Handy–Bessis bounds for the Cornell potential −0.5/r + 0.25r (three dimensions, ℓ = 3)

A particle in three dimensions has H = p² + V(r), with V = −0.5/r + 0.25r and ħ = 2m = 1. Its angular momentum is ℓ = 3. Bound the lowest level of this sector, E₀.

Bounds, including derived ones, are rounded outwards (lower ones down, upper ones up). Widths and widening factors come from the printed numbers.

The reduced radial function u obeys −u″ + Uu = Eu, with U = 12r⁻² − 0.5r⁻¹ + 0.25r, and vanishes at the origin like r⁴. The lowest state has no node, so μₜ = ∫rᵗ Gu dr, with G = r⁴, are the moments of a positive measure. For a test function Gh, (H − E)Gh = GR with
  R = −h″ − 8r⁻¹h′ + (0.25r − 0.5r⁻¹ − E)h.
At E = E₀, ∫GRu dr = 0. Taking h = rᵗ gives
  0.25μₜ₊₁ − Eμₜ − 0.5μₜ₋₁ − t(t + 7)μₜ₋₂ = 0
With μ₀ = 1, in terms of E and μ₁,
  μ₋₁ = −2E + 0.5μ₁
  μ₂ = 2 − 64E + 16μ₁ + 4Eμ₁
  μ₃ = 72 + 8E − 256E² + 2μ₁ + 64Eμ₁ + 16E²μ₁
  μ₄ = 4 + 160E + 32E² − 1024E³ + 152μ₁ + 16Eμ₁ + 256E²μ₁ + 64E³μ₁
  μ₅ = 496 − 11232E + 128E² + 128E³ − 4096E⁴ + 2820μ₁ + 1440Eμ₁ + 96E²μ₁ + 1024E³μ₁ + 256E⁴μ₁

Their Hankel matrix must be positive, also when weighted by r⁻¹. For instance,
  μ₂ − μ₁² = 2 − 64E + 16μ₁ + 4Eμ₁ − μ₁² ≥ 0
  μ₁μ₃ − μ₂² = −4 + 256E − 4096E² + 8μ₁ + 2040Eμ₁ + 256E²μ₁ − 254μ₁² − 64Eμ₁² ≥ 0
Where that fails, some h has R > 0, which the integral above forbids at E₀. At E = 1.77,
  h = r⁵ + 1000r⁴ − 40000r³ + 595000r² − 3950000r + 9970000
  h′ = 5r⁴ + 4000r³ − 120000r² + 1190000r − 3950000
  h″ = 20r³ + 12000r² − 240000r + 1190000
  R = 0.25r⁶ + 248.23r⁵ − 11770.5r⁴ + 218990r³ − 2064650r² + 10386500r − 26381900 + 26615000r⁻¹
R is positive for r > 0, with minimum 7800 at r ≈ 7.58. As h > 0 too, the local energy E + R/h exceeds E, and E₀ > 1.77 (Barta).
At E = 2.1,
  h = r⁷ + 2000r⁶ − 110000r⁵ + 2330000r⁴ − 23100000r³ + 92600000r² + 53000000r − 996400000
  h′ = 7r⁶ + 12000r⁵ − 550000r⁴ + 9320000r³ − 69300000r² + 185200000r + 53000000
  h″ = 42r⁵ + 60000r⁴ − 2200000r³ + 27960000r² − 138600000r + 185200000
  R = 0.25r⁸ + 497.9r⁷ − 31700.5r⁶ + 812402r⁵ − 10769000r⁴ + 77095000r³ − 272180000r² + 286300000r + 399140000 + 74200000r⁻¹
R is positive for r > 0, with minimum 2.1×10⁵ at r ≈ 10.2. Here h changes sign at r ≈ 8.86. Kept only where h < 0, so that hR < 0, the test function is a trial state of energy below E, so E₀ < 2.1.
The table has the best bounds found as more moments are used, each with an exactly checked h. Diagonalization guides the search for E. The interval's width is relative to the first excitation energy in this sector, E₁ − E₀ ≈ 0.521.

moments up to | matrix size | E₀ | width | seconds
r² | 2 | none | — | 0.01
r⁴ | 3 | [1.40, 9.37] | 15 | 0.06
r⁶ | 4 | [1.81, 2.97] | 2.2 | 0.04
r⁸ | 5 | [1.881, 2.07] | 0.36 | 0.03
r¹⁰ | 6 | [1.896, 1.914] | 0.035 | 0.04
r¹² | 7 | [1.897, 1.9040] | 0.013 | 0.06
r¹⁴ | 8 | [1.90225, 1.90296] | 0.0014 | 0.06
r¹⁶ | 9 | [1.90266, 1.90293] | 5.2×10⁻⁴ | 0.07
r²⁰ | 11 | [1.902709, 1.9027182] | 1.8×10⁻⁵ | 0.1
r²⁴ | 13 | [1.90271625, 1.90271653] | 5.4×10⁻⁷ | 0.2
r²⁸ | 15 | [1.902716311, 1.902716320] | 1.7×10⁻⁸ | 0.2

With moments up to r¹⁰: leaving out the matrix weighted by r⁻¹ widens the interval to [1.896, 1.944], by a factor of 2.7. Any positive factor may multiply both the measure and the test function, which changes the recursion. With moments up to r¹⁰, and factors scaled to the diagonalized state's size:

factor | E₀ | width
exp(−0.4r) | [1.9021, 1.9043] | 0.0042
exp(−r) | [1.90265, 1.90293] | 5.4×10⁻⁴
exp(−2r) | [1.9020, 1.90312] | 0.0021

With the factor exp(−r),
  R = −h″ + (2 − 8r⁻¹)h′ + (0.25r − 1 + 7.5r⁻¹ − E)h
  0.25μₜ₊₁ − [1 + E]μₜ + 0.5(4t + 15)μₜ₋₁ − t(t + 7)μₜ₋₂ = 0
At E = 1.899,
  h = r⁵ − 20r⁴ + 100r³ + 15r² + 500r + 570
  h′ = 5r⁴ − 80r³ + 300r² + 30r + 500
  h″ = 20r³ − 240r² + 600r + 30
  R = 0.25r⁶ − 7.899r⁵ + 100.48r⁴ − 656.15r³ + 2311.515r² − 4134.5r + 2827.57 + 275r⁻¹
R is positive for r > 0, with minimum 1.0 at r ≈ 4.94. Also h > 0, so E₀ > 1.899.
At E = 1.9034,
  h = r⁷ − 29r⁶ + 250r⁵ − 210r⁴ − 2900r³ − 8700r² − 49000r − 36400
  h′ = 7r⁶ − 174r⁵ + 1250r⁴ − 840r³ − 8700r² − 17400r − 49000
  h″ = 42r⁵ − 870r⁴ + 5000r³ − 2520r² − 17400r − 17400
  R = 0.25r⁸ − 10.1534r⁷ + 168.1986r⁶ − 1441.85r⁵ + 6521.714r⁴ − 12010.14r³ − 16900.42r² + 120116.6r − 203216.24 + 119000r⁻¹
R is positive for r > 0, with minimum 20 at r ≈ 3.94. Here h changes sign at r ≈ 11.6, so E₀ < 1.9034.

moments up to | E₀ with this factor | width | seconds
r² | ≥ 1.81 | — | 0.02
r⁴ | [1.81, 1.923] | 0.22 | 0.03
r⁶ | [1.9000, 1.923] | 0.044 | 0.03
r⁸ | [1.9005, 1.90317] | 0.0051 | 0.04
r¹⁰ | [1.90265, 1.90293] | 5.4×10⁻⁴ | 0.05
r¹² | [1.902701, 1.902724] | 4.4×10⁻⁵ | 0.05
r¹⁴ | [1.9027147, 1.9027172] | 4.8×10⁻⁶ | 0.04
r¹⁶ | [1.902716283, 1.90271663] | 6.7×10⁻⁷ | 0.08
r²⁰ | [1.902716316, 1.902716320] | 7.7×10⁻⁹ | 0.1

E₀ is concave in the coefficient of r in V, with slope ⟨r⟩. The same method gives E₀ ≥ 1.85025746 at 0.24 and E₀ ≥ 1.95449786 at 0.26. The chords to E₀ ≤ 1.902716320 at 0.25 put ⟨r⟩ in [5.178, 5.246], and diagonalization gives 5.211.

Perturbation theory about the Coulomb potential −8/r, whose lowest state is r⁴ exp(−r), multiplies that state by 1 + h₁ + h₂ + …, with
  h₁ = (15r − r²)/16
  h₂ = (615r² − 86r³ + 3r⁴)/1536
Its partial sums, of the terms as rounded, compare with the best bounds on E₀ as follows.

order | energy term | sum | (sum − nearer bound)/(E₁ − E₀)
0 and 1 | 2 | 2.00000 | 0.19
2 | −45/256 ≈ −0.17578 | 1.82422 | −0.15
3 | 135/1024 ≈ 0.13184 | 1.95606 | 0.10
4 | −315/4096 ≈ −0.07690 | 1.87916 | −0.045
5 | 2835/131072 ≈ 0.02163 | 1.90079 | −0.0037
6 | ≈ 0.01705 | 1.91784 | 0.029

Let E* be the lowest level for ℓ = 4. With test functions r⁵ exp(−r) h,
  R = −h″ + (2 − 10r⁻¹)h′ + (0.25r − 1 + 9.5r⁻¹ − E)h
  0.25μₜ₊₁ − [1 + E]μₜ + 0.5(4t + 19)μₜ₋₁ − t(t + 9)μₜ₋₂ = 0
  μ₋₁ = (4 + 4E − μ₁)/38
  μ₂ = (−794 + 80E + 56μ₁ + 76Eμ₁)/19
  μ₃ = (−1504 − 2856E + 320E² − 802μ₁ + 528Eμ₁ + 304E²μ₁)/19
At E = 2.207,
  h = r⁵ − 20r⁴ + 70r³ + 420r² − 450r + 1900
  h′ = 5r⁴ − 80r³ + 210r² + 840r − 450
  h″ = 20r³ − 240r² + 420r + 840
  R = 0.25r⁶ − 8.207r⁵ + 101.14r⁴ − 539.49r³ + 665.56r² + 5068.15r − 20508.3 + 22550r⁻¹
R is positive for r > 0, with minimum 6.8 at r ≈ 5.59. Also h > 0, so E* > 2.207.
At E = 2.25,
  h = r³ − 10r² + 10
  h′ = 3r² − 20r
  h″ = 6r − 20
  R = 0.25r⁴ − 5.75r³ + 48r² − 168.5r + 187.5 + 95r⁻¹
R is positive for r > 0, with minimum 0.86 at r ≈ 4.35. Here h changes sign at r ≈ 1.06 and 9.90, so E* < 2.25.
Moments up to r²⁰ put E* in [2.212357973, 2.212357978], and E* − E₀ in [0.309641653, 0.309641662].